Temple and Schur bounds for V₅ as a four-armed star

Site 1 is V⁴⁺ (s = 1/2); sites 2, 3, 4, 5 are V³⁺ (s = 1). H = Σ J Sᵢ·Sⱼ over 4 bonds (model values, cm⁻¹):
J = 60 on 1–2, 1–3, 1–4
J = 40 on 1–5
Bound E(S), the lowest energy of total spin S, and find the ground state's spin.

Bounds are rounded outwards (lower ones down, upper ones up), and the terms of Schur's sum are rounded up. Errors and differences come from the printed numbers.

With S(…) summing spins, H is H₀ = 60 S₁·S(2,3,4,5) plus V = −20 S₁·S₅. If S(2,5), S(2,4,5) and S(2,3,4,5) have spins a, b and c, H₀ has Kambe's levels ε = −30 c(c+1) + 30 S(S+1) − 22.5. Also −20 S₁·S₅ ≥ −20×(1/2)×1 = −10.

By Weyl, a sector's nth level is at least its nth ε − 10; ρ is this bound for n = 2. Its first Kambe state has ⟨H⟩ = η ≥ E, where each bond of V adds J × projection factors × the dot product of the groups it joins. V's squared elements w to other states follow from 6j symbols, and only nonzero ones are listed. Temple gives E ≥ η − Σw/(ρ − η) if η < ρ. The Schur complement gives E ≥ L if L < ρ and Σ w/(ε − 10 − L) ≤ η − L.

S = 7/2, 4 multiplets: (a, b, c) = (2, 3, 4) at ε = −150, (1, 2, 3) at 90, (2, 2, 3) at 90, (2, 3, 3) at 90.
  η = −150 − 20×(1/4)×(−5/2) = −137.5, and ρ = 80.
  To (1, 2, 3) at 90: w = 20²×9/32 = 112.5
  To (2, 2, 3) at 90: w = 20²×3/32 = 37.5
  To (2, 3, 3) at 90: w = 20²×3/64 = 18.75
  Temple: E ≥ −137.5 − 168.75/217.5 ≥ −138.276.
  Schur: L = −138.274 works, as 112.5/218.274 + 37.5/218.274 + 18.75/218.274 ≤ 0.5155 + 0.1719 + 0.086 = 0.7734 ≤ 0.774.

S = 5/2, 9 multiplets: (a, b, c) = (1, 2, 3) at ε = −120, (2, 2, 3) at −120, (2, 3, 3) at −120, (0, 1, 2) at 60, …
  η = −120 − 20×(1/6)×(−2) = −340/3, between −113.3334 and −113.3333. The lowest ε is degenerate, so Weyl's E ≥ −130 stands.

Diagonalization certifies −138.2476 ≤ E(7/2) ≤ −138.2475. Errors from that upper end, relative to η − E ≈ −137.5 + 138.2475 = 0.7475, with Schur and Ritz keeping the lowest Kambe states exactly:
  Weyl: ≥ −160 (2910%)
  Temple: ≥ −138.276 (3.8%)
  1 state: ≥ −138.274 (3.5%), ≤ −137.5 (100%)
With the true second level, about 80.0, in place of ρ, Temple's formula would give −137.5 − 168.75/217.5 ≈ −138.276, an error of 3.8%.

For other spins Weyl gives E(3/2) ≥ −100 from (0, 1, 2), E(1/2) ≥ −70 from (1, 0, 1), E(9/2) ≥ 110 from (2, 3, 4). So S = 7/2 is lowest, by between −130 + 138.2475 = 8.2475 and −113.3333 + 138.2476 = 24.9143 cm⁻¹.